Orientation of ⁷⁹Br³⁵Cl in 30 kV/cm and 100 GW/cm²

Treat ⁷⁹Br³⁵Cl as a rigid linear rotor with B = 4.474 GHz. A static field of 30 kV/cm acts on its dipole of 0.48 D, and a nonresonant laser of 100 GW/cm², polarized along that field, acts on its polarizability anisotropy of 3.1 Å³ (B3LYP/def2-TZVPPD). The coupling is 0.5034 GHz per D·kV/cm and 0.3163 GHz per Å³·GW/cm². In units of B, rounded, with constants dropped and nuclear spin ignored,

H = J² − 1.62 cos θ − 21.9 cos²θ,

where θ is the angle between axis and field. The angular momentum J has projection M = 0 on the field. Bound the lowest energy E in this sector, and its ⟨cos θ⟩. All claims are about this model, not about experiment.

Bounds, including derived ones and the tabulated min U and max U, are rounded outwards (lower ones down, upper ones up). Slacks come from the printed numbers.

Put c = cos θ and write the state's θ dependence as f(c). Then H takes f to −(1 − c²)f″ + 2cf′ + (−1.62c − 21.9c²)f. Dropping the derivatives gives E ≥ −23.52, from c = 1. The field-free state f = 1 has ⟨c⟩ = 0 and ⟨c²⟩ = 1/3, so E ≤ −7.300.

For f = exp(∫W dc) the local energy is

U = −1.62c − 21.9c² + 2cW − (1 − c²)(W′ + W²),

and Barta's inequalities put E between its least and greatest values on [−1, 1]. The least is concave in W, so finding a good polynomial W is a convex problem.

W = 0.8 gives U = −0.64 − 0.02c − 21.26c², with minima −21.88 at c = −1 and −21.92 at c = 1.

W = 0.97 + 3.3c gives U = −4.2409 − 6.082c − 21.9491c² + 6.402c³ + 10.89c⁴, with minima −15.620 at c = −1 and −15.697 at c = 0.88.

W = 2.454 + 3.406c − 1.653c² gives U ≈ −9.42812 − 10.12265c − 9.1478c² + 21.36488c³ + 0.7555c⁴ − 11.26024c⁵ + 2.73241c⁶, with minima −15.1064 at c = −0.98, −15.1068 at c = 0.79 and −15.1060 at c = 1.

In the table, Ritz's upper bound uses a polynomial f of one degree more than W. Degree 25 gives E ≤ −15.03449798, which is 7.73 below the field-free state's energy. Slack is the distance from min U up to that bound, relative to 7.73. The moments are those of the dual optimum, an uncertified distribution on the lowest points of U.

degree of W | min U | slack | max U | Ritz | ⟨c⟩ | ⟨c²⟩ | time
0 | −22.0 | 90% | 0 | −11.3 | 0.000 | 1.000 | 40 ms
1 | −15.70 | 8.6% | −3 | −13.6 | 0.785 | 0.797 | 50 ms
2 | −15.107 | 0.94% | −7.7 | −14.60 | 0.867 | 0.789 | 80 ms
3 | −15.0442 | 0.13% | −10.6 | −14.943 | 0.873 | 0.789 | 100 ms
5 | −15.0381 | 0.047% | −11.4 | −15.0329 | 0.876 | 0.789 | 200 ms
7 | −15.03485 | 0.0046% | −13.4 | −15.0344892 | 0.880 | 0.789 | 300 ms
10 | −15.034568 | 0.00091% | −14.38 | −15.03449798 | 0.880 | 0.789 | 700 ms

The state of degree 25 has ⟨c⟩ = 0.880 and ⟨c²⟩ = 0.789. Altogether −15.034568 ≤ E ≤ −15.03449798, or about −67.26 GHz for ⁷⁹Br³⁵Cl. Barta's lower bound is closer than Ritz's upper one at degree 1, 2 and 3. The constant W = 1.62/2 would make U flat, and the bound exact, if the cos²θ coupling were W² ≈ 0.656 in place of 21.9.

E is concave in the coupling x = 1.62 of cos θ, with slope −⟨cos θ⟩. Lower bounds on either side (each from its own W), with the Ritz bound at x (rounded up), therefore enclose the slope. W of degree 0 gives E ≥ −23 at x = −8.38 and E ≥ −24 at 11.62, so (−23 + 15)/10 ≤ ⟨cos θ⟩ ≤ (−15 + 24)/10, or −0.8 ≤ ⟨cos θ⟩ ≤ 0.9. W of degree 1 gives E ≥ −15.6 at x = −1.38 and E ≥ −18.1 at 4.62, so (−15.6 + 15)/3 ≤ ⟨cos θ⟩ ≤ (−15 + 18.1)/3, or −0.2 ≤ ⟨cos θ⟩ ≤ 1.1 (one side is trivial). W of degree 10 gives E ≥ −14.77071 at x = 1.32 and E ≥ −15.29864 at 1.92, so (−14.77071 + 15.03449)/0.3 ≤ ⟨cos θ⟩ ≤ (−15.03449 + 15.29864)/0.3, or 0.8792 ≤ ⟨cos θ⟩ ≤ 0.8805. The mean dipole of ⁷⁹Br³⁵Cl along the field is between 0.42201 and 0.42264 D.

Gaps and ratios use the printed bounds unless stated. Intermediate decimals and uncertified values are each rounded from full precision. The final lower bound is the table's at degree 10.